A lower bound worked in full for HCCCHS, (4e, 4o)

The model geometry is planar Cs, with these bond lengths in Å: C1–S 1.62; C1–C2 1.42; C2–C3 1.22; C1–H1 1.11; C3–H2 1.07. Angles: C1–C2–C3 180°, C2–C3–H2 180°, S–C1–C2 126°, H1–C1–C2 114°. H is the Coulomb Hamiltonian of 4 electrons in the 4 natural orbitals of a ¹A′ CASSCF/cc-pVDZ solution, with 16 inner orbitals (14 a′, 2 a″) kept full.

Orbitals (Cs labels; main atomic weights):
1 (a′): σ(C1–S); S 3p 50%, C1 2p 33%
2 (a″): π(C1–S); S 3p 56%, C1 2p 41%
3 (a″): π*(C1–S); C1 2p 53%, S 3p 42%
4 (a′): σ*(C1–S); S 3p 43%, C1 2p 23%, C1 2s 19%

With E_pq = Σ_σ a†_pσ a_qσ, and leaving out the constant energy of the nuclei and inner orbitals, H = Σ h_pq E_pq + ½ Σ (pq|rs)(E_pq E_rs − δ_qr E_ps). The integrals below, rounded to whole millihartrees (mEh), define this finite model, whose lower bounds say nothing about the continuum. Those not related to them by permutation symmetry are zero.
h₁₁ = −2097, h₂₂ = −1666, h₃₃ = −1440, h₄₄ = −1301, h₁₄ = 115, h₂₃ = 43
(11|11) = 585, (22|22) = 408, (33|33) = 440, (44|44) = 572, (11|22) = 435, (11|33) = 439, (11|44) = 560, (22|33) = 408, (22|44) = 439, (33|44) = 455
(12|12) = 36, (13|13) = 22, (14|14) = 136, (23|23) = 125, (24|24) = 26, (34|34) = 36
(11|14) = −67, (11|23) = −31, (12|13) = −14, (12|24) = −2, (12|34) = 31, (13|24) = 15, (13|34) = −17, (14|22) = −24, (14|23) = 100, (14|33) = −53, (14|44) = −66, (22|23) = −5, (23|33) = −39, (23|44) = −27, (24|34) = −3

Enclose its lowest singlet energy E by a trial state and a certificate short enough to check.

Energy bounds are rounded outwards (lower ones down, upper ones up), and floors on eigenvalues and the certificate's constant are rounded down. Gaps come from the printed energies.

The determinant Φ with occupations |2200⟩ has E₀ = 2h₁₁ + 2h₂₂ + (11|11) + (22|22) + 4(11|22) − 2(12|12) = −4865. These orthogonal functions have its spin:
E₃₂²Φ/2, with coupling to Φ (23|23) = 125, lies −2h₂₂ + 2h₃₃ − (22|22) + (33|33) − 4(11|22) + 4(11|33) + 2(12|12) − 2(13|13) = 528 above it
E₃₂E₄₁Φ, with squared norm 4 and coupling to Φ −2(13|24) + 4(14|23) = 370
E₄₁²Φ/2, with coupling to Φ (14|14) = 136
E₃₁²E₄₂²Φ/4, with coupling to Φ 0
On Φ and these, H − E₀ has the lower triangle [0; 125, 528; 370, 338, 5192; 136, 0, 338, 1615; 0, 136, 370, 125, 2143]. The coefficients 1, −0.19, −0.05, −0.07, 0.02 give E ≤ −4865 − 56.0641/1.0514 ≤ −4918.32. Full CI, which is numerically exact, gives E ≤ −4920.897, so the correlation energy E₀ − E is 55.897 mEh.

On 4 electrons, H is a sum over pairs of K = (h + h′)/3 + v, where h and h′ act on the pair's two electrons and v is their repulsion. A singlet has on average 3 singlet and 3 triplet pairs. Each costs at least K's lowest eigenvalue for its spin (the D condition). The normalized pair 11 has 2×(−2097)/3 + 585 = −813.0, and 12 has (−2097 − 1666)/3 + 435 ± 36. Here are K's blocks, as rounded lower triangles, each with a floor on its eigenvalues that was proved by exact elimination.
Singlet 11, 14, 22, 23, 33, 44: [−813.0; −40.5, −436.7; 36.0, −2.8, −702.7; −19.8, 46.0, 13.2, −502.3; 22.0, −24.0, 125.0, −34.9, −520.0; 136.0, −39.1, 26.0, −4.2, 36.0, −295.3] ≥ −856.0
Singlet 12, 13, 24, 34: [−783.3; −30.7, −718.0; 12.3, 131.0, −524.0; 115.0, −31.7, −15.7, −422.7] ≥ −831.5
Triplet 12, 13, 24, 34: [−855.3; −2.7, −762.0; −16.3, −69.0, −576.0; −85.0, −2.3, −9.7, −494.7] ≥ −876.0
Triplet 14, 23: [−708.7; 16.0, −752.3] ≥ −757.6
So E ≥ −3×856.0 − 3×876.0 = −5196.0, a gap of 492% of the correlation energy.

Holes give the Q condition. The full shell has the Fock elements F₁₁ = −2097 + 585 + 2×435 − 36 + 2×439 − 22 + 2×560 − 136 = 1162, F₂₂ = −1666 + 408 + 2×435 − 36 + 2×408 − 125 + 2×439 − 26 = 1119, F₃₃ = −1440 + 440 + 2×439 − 22 + 2×408 − 125 + 2×455 − 36 = 1421, F₄₄ = −1301 + 572 + 2×560 − 136 + 2×439 − 26 + 2×455 − 36 = 1981, F₁₄ = −153 and F₂₃ = −100, and the energy tr(h + F) = −821. Its 4 holes have −F for h and the same repulsion, and form 3 singlet and 3 triplet pairs.
Singlet 11, 14, 22, 23, 33, 44: [−189.7; −22.6, −351.7; 36.0, −2.8, −338.0; −19.8, 46.0, 40.1, −313.7; 22.0, −24.0, 125.0, −8.0, −507.3; 136.0, −21.2, 26.0, −4.2, 36.0, −748.7] ≥ −783.8
Singlet 12, 13, 24, 34: [−289.3; −11.7, −400.0; 25.0, 131.0, −568.3; 115.0, −19.0, 3.3, −643.0] ≥ −678.2
Triplet 12, 13, 24, 34: [−361.3; 16.3, −444.0; −29.0, −69.0, −620.3; −85.0, −15.0, 9.3, −715.0] ≥ −734.8
Triplet 14, 23: [−623.7; 16.0, −563.7] ≥ −627.7
So E ≥ −821 − 3×783.8 − 3×734.8 = −5376.8, a gap of 816%.

Subtracting squares first does better. Let γ_pq = ⟨E_pq⟩ and Γ_pq,rs = Σ_στ ⟨a†_pσ a†_qτ a_sτ a_rσ⟩ = Γ_qp,sr = Γ_rs,pq in a real state, so that ⟨H⟩ = Σ h_pq γ_pq + ½ Σ (pr|qs) Γ_pq,rs. ‖B‖² is ⟨B†B⟩ summed over any spin components, P†_pq = a†_p↑a†_q↓ + a†_q↑a†_p↓ (one term if p = q), T†_pq creates a normalized triplet pair, and σ_pq = a†_p σ a_q with Pauli's matrices.
s₁ = ‖T†₁₄‖² = 3 − 1.5γ₁₁ − 1.5γ₄₄ + 0.5Γ₁₄,₁₄ − 0.5Γ₁₄,₄₁
s₂ = ‖E₂₃ + 0.77E₁₄ + 0.29E₃₂ + 0.17E₄₁‖² = 0.0289γ₁₁ + 0.0841γ₂₂ + γ₃₃ + 0.5929γ₄₄ + 0.6218Γ₁₄,₄₁ + 1.0841Γ₂₃,₃₂ + 0.2618Γ₁₁,₄₄ + 0.7866Γ₁₂,₄₃ + 1.6386Γ₁₃,₄₂ + 0.58Γ₂₂,₃₃
s₃ = ‖P†₁₁ + 0.58P†₂₂ + 0.16P†₃₃ + 0.11P†₄₄‖² = 1.3741 − γ₁₁ − 0.3364γ₂₂ − 0.0256γ₃₃ − 0.0121γ₄₄ + 0.5Γ₁₁,₁₁ + 0.1682Γ₂₂,₂₂ + 0.0128Γ₃₃,₃₃ + 0.00605Γ₄₄,₄₄ + 0.58Γ₁₁,₂₂ + 0.16Γ₁₁,₃₃ + 0.11Γ₁₁,₄₄ + 0.0928Γ₂₂,₃₃ + 0.0638Γ₂₂,₄₄ + 0.0176Γ₃₃,₄₄
s₄ = ‖E₁₂ + 0.55E₄₃ − 0.15E₁₃‖² = γ₂₂ + 0.325γ₃₃ − 0.3γ₂₃ + Γ₁₂,₂₁ + 0.0225Γ₁₃,₃₁ + 0.3025Γ₃₄,₄₃ − 0.3Γ₁₂,₃₁ + 1.1Γ₁₃,₂₄ − 0.165Γ₁₃,₃₄
s₅ = ‖P†₂₂ + 0.65P†₂₃ + 0.14P†₃₃ + 0.07P†₁₄‖² = 1.8744 − 0.0049γ₁₁ − 1.4225γ₂₂ − 0.4421γ₃₃ − 0.0049γ₄₄ − 1.482γ₂₃ + 0.0049Γ₁₄,₁₄ + 0.0049Γ₁₄,₄₁ + 0.5Γ₂₂,₂₂ + 0.4225Γ₂₃,₂₃ + 0.4225Γ₂₃,₃₂ + 0.0098Γ₃₃,₃₃ + 0.14Γ₁₄,₂₂ + 0.091Γ₁₄,₂₃ + 0.091Γ₁₄,₃₂ + 0.0196Γ₁₄,₃₃ + 1.3Γ₂₂,₂₃ + 0.14Γ₂₂,₃₃ + 0.182Γ₂₃,₃₃
s₆ = ‖P†₁₁ − 0.38P†₁₄ − 0.13P†₂₃ + 0.1P†₄₄‖² = 1.3326 − 1.1444γ₁₁ − 0.0169γ₂₂ − 0.0169γ₃₃ − 0.1544γ₄₄ + 0.836γ₁₄ + 0.5Γ₁₁,₁₁ + 0.1444Γ₁₄,₁₄ + 0.1444Γ₁₄,₄₁ + 0.0169Γ₂₃,₂₃ + 0.0169Γ₂₃,₃₂ + 0.005Γ₄₄,₄₄ − 0.76Γ₁₁,₁₄ − 0.26Γ₁₁,₂₃ + 0.1Γ₁₁,₄₄ + 0.0988Γ₁₄,₂₃ + 0.0988Γ₁₄,₃₂ − 0.076Γ₁₄,₄₄ − 0.026Γ₂₃,₄₄
s₇ = ‖E₁₄ + 0.12E₃₂ + 0.08E₄₁ − 0.06E₃₃‖² = 0.0064γ₁₁ + 0.0144γ₂₂ + 0.0036γ₃₃ + γ₄₄ − 0.0144γ₂₃ + 1.0064Γ₁₄,₄₁ + 0.0144Γ₂₃,₃₂ + 0.0036Γ₃₃,₃₃ + 0.16Γ₁₁,₄₄ + 0.24Γ₁₂,₄₃ + 0.0192Γ₁₃,₄₂ − 0.1296Γ₁₃,₄₃ − 0.0144Γ₂₃,₃₃
s₈ = ‖E₂₄ + 0.86E₁₃ + 0.03E₃₁ + 0.03E₄₂‖² = 0.0009γ₁₁ + 0.0009γ₂₂ + 0.7396γ₃₃ + γ₄₄ + 0.7405Γ₁₃,₃₁ + 1.0009Γ₂₄,₄₂ + 0.0516Γ₁₁,₃₃ + 0.1116Γ₁₂,₃₄ + 1.7218Γ₁₄,₃₂ + 0.06Γ₂₂,₄₄
s₉ = ‖E₁₃ − 0.86E₂₄ + 0.06E₃₁ − 0.05E₄₂‖² = 0.0036γ₁₁ + 0.0025γ₂₂ + γ₃₃ + 0.7396γ₄₄ + 1.0036Γ₁₃,₃₁ + 0.7421Γ₂₄,₄₂ + 0.12Γ₁₁,₃₃ − 0.2032Γ₁₂,₃₄ − 1.726Γ₁₄,₃₂ + 0.086Γ₂₂,₄₄
s₁₀ = ‖σ₁₄ + 0.39σ₂₃ − 0.11σ₃₂ − 0.1σ₄₁‖² = 0.03γ₁₁ + 0.0363γ₂₂ + 0.4563γ₃₃ + 3γ₄₄ − 2.02Γ₁₄,₁₄ − 1.01Γ₁₄,₄₁ − 0.3284Γ₂₃,₂₃ − 0.1642Γ₂₃,₃₂ + 0.6Γ₁₁,₄₄ + 0.596Γ₁₂,₃₄ + 0.298Γ₁₂,₄₃ − 1.604Γ₁₃,₂₄ − 0.802Γ₁₃,₄₂ + 0.2574Γ₂₂,₃₃

In ⟨H⟩ − 78.4s₁ − 148s₂ − 59s₃ − 88.5s₄ − 41s₅ − 104s₆ − 259.2s₇ − 57s₈ − 31s₉ − 31s₁₀, these coefficients change:
constant: −3×78.4 − 1.3741×59 − 1.8744×41 − 1.3326×104 ≥ −531.72
γ₁₁: −2097 + 1.5×78.4 − 0.0289×148 + 59 + 0.0049×41 + 1.1444×104 − 0.0064×259.2 − 0.0009×57 − 0.0036×31 − 0.03×31 ≈ −1808.21
γ₂₂: −1666 − 0.0841×148 + 0.3364×59 − 88.5 + 1.4225×41 + 0.0169×104 − 0.0144×259.2 − 0.0009×57 − 0.0025×31 − 0.0363×31 ≈ −1692.01
γ₃₃: −1440 − 148 + 0.0256×59 − 0.325×88.5 + 0.4421×41 + 0.0169×104 − 0.0036×259.2 − 0.7396×57 − 31 − 0.4563×31 ≈ −1683.6
γ₄₄: −1301 + 1.5×78.4 − 0.5929×148 + 0.0121×59 + 0.0049×41 + 0.1544×104 − 259.2 − 57 − 0.7396×31 − 3×31 ≈ −1686.3
γ₁₄: 230 − 0.836×104 ≈ 143.06
γ₂₃: 86 + 0.3×88.5 + 1.482×41 + 0.0144×259.2 ≈ 177.04
Γ₁₁,₁₁: 292.5 − 0.5×59 − 0.5×104 = 211
Γ₁₂,₂₁: 36 − 88.5 = −52.5
Γ₁₃,₃₁: 22 − 0.0225×88.5 − 0.7405×57 − 1.0036×31 ≈ −53.31
Γ₁₄,₁₄: 560 − 0.5×78.4 − 0.0049×41 − 0.1444×104 + 2.02×31 ≈ 568.2
Γ₁₄,₄₁: 136 + 0.5×78.4 − 0.6218×148 − 0.0049×41 − 0.1444×104 − 1.0064×259.2 + 1.01×31 ≈ −161.59
Γ₂₂,₂₂: 204 − 0.1682×59 − 0.5×41 ≈ 173.58
Γ₂₃,₂₃: 408 − 0.4225×41 − 0.0169×104 + 0.3284×31 ≈ 399.1
Γ₂₃,₃₂: 125 − 1.0841×148 − 0.4225×41 − 0.0169×104 − 0.0144×259.2 + 0.1642×31 ≈ −53.17
Γ₂₄,₄₂: 26 − 1.0009×57 − 0.7421×31 ≈ −54.06
Γ₃₃,₃₃: 220 − 0.0128×59 − 0.0098×41 − 0.0036×259.2 ≈ 217.91
Γ₃₄,₄₃: 36 − 0.3025×88.5 ≈ 9.23
Γ₄₄,₄₄: 286 − 0.00605×59 − 0.005×104 ≈ 285.12
Γ₁₁,₁₄: −134 + 0.76×104 = −54.96
Γ₁₁,₂₂: 36 − 0.58×59 = 1.78
Γ₁₁,₂₃: −28 + 0.26×104 = −0.96
Γ₁₁,₃₃: 22 − 0.16×59 − 0.0516×57 − 0.12×31 ≈ 5.9
Γ₁₁,₄₄: 136 − 0.2618×148 − 0.11×59 − 0.1×104 − 0.16×259.2 − 0.6×31 ≈ 20.29
Γ₁₂,₃₁: −28 + 0.3×88.5 = −1.45
Γ₁₂,₃₄: 30 − 0.1116×57 + 0.2032×31 − 0.596×31 ≈ 11.46
Γ₁₂,₄₃: 200 − 0.7866×148 − 0.24×259.2 − 0.298×31 ≈ 12.14
Γ₁₃,₂₄: 62 − 1.1×88.5 + 1.604×31 ≈ 14.37
Γ₁₃,₃₄: −34 + 0.165×88.5 ≈ −19.4
Γ₁₃,₄₂: 200 − 1.6386×148 − 0.0192×259.2 + 0.802×31 ≈ −22.63
Γ₁₃,₄₃: −106 + 0.1296×259.2 ≈ −72.41
Γ₁₄,₂₂: −4 − 0.14×41 = −9.74
Γ₁₄,₂₃: 62 − 0.091×41 − 0.0988×104 ≈ 47.99
Γ₁₄,₃₂: 30 − 0.091×41 − 0.0988×104 − 1.7218×57 + 1.726×31 ≈ −28.64
Γ₁₄,₃₃: −34 − 0.0196×41 ≈ −34.8
Γ₁₄,₄₄: −132 + 0.076×104 ≈ −124.1
Γ₂₂,₂₃: −10 − 1.3×41 = −63.3
Γ₂₂,₃₃: 125 − 0.58×148 − 0.0928×59 − 0.14×41 − 0.2574×31 ≈ 19.97
Γ₂₂,₄₄: 26 − 0.0638×59 − 0.06×57 − 0.086×31 ≈ 16.15
Γ₂₃,₃₃: −78 − 0.182×41 + 0.0144×259.2 ≈ −81.73
Γ₂₃,₄₄: −6 + 0.026×104 ≈ −3.3
Γ₃₃,₄₄: 36 − 0.0176×59 ≈ 34.96
Sharing each, unrounded, among its equal moments gives new integrals, and a new K.
Singlet 11, 14, 22, 23, 33, 44: [−783.47; −5.14, −758.23; 1.78, −6.89, −780.85; −0.68, 9.68, −3.03, −779.27; 5.90, −24.61, 19.97, −16.06, −686.58; 20.29, −54.03, 16.15, −2.33, 34.96, −553.96] ≥ −785.48
Singlet 12, 13, 24, 34: [−784.24; −2.22, −778.25; −2.16, −4.13, −741.16; 11.80, −22.06, −0.49, −659.07] ≥ −785.49
Triplet 12, 13, 24, 34: [−679.24; −0.77, −671.63; −1.84, 18.50, −633.05; −0.34, 2.66, 5.51, −677.53] ≥ −679.33
Triplet 14, 23: [−435.04; 38.32, −672.93] ≥ −678.96
So E ≥ −531.72 − 3×785.49 − 3×679.33 = −4926.18, a gap of 9.5%, and with the short trial state −4926.18 ≤ E ≤ −4918.32.

What each square buys, with the weights optimized afresh each time:
square | E ≥ with those up to it | E ≥ with all but it
s₁ | −5124 | −4993.1
s₂ | −5053.0 | −5030.2
s₃ | −5007.3 | −4989.1
s₄ | −4982.6 | −4991.4
s₅ | −4970.6 | −4956.7
s₆ | −4955.4 | −4962.3
s₇ | −4944.2 | −4951.2
s₈ | −4934.0 | −4933.2
s₉ | −4930.2 | −4933.0
s₁₀ | −4925.8 | −4930.2

A semidefinite program over all squares of aa, a†a† and a†a (DQG) certifies −4922.390 (a gap of 2.7%, in 0.03 s). Adding T1 and T2′, the sums of two squares of cubic operators whose three-electron terms cancel, gives −4920.946 (a gap of 0.088%, in 0.09 s).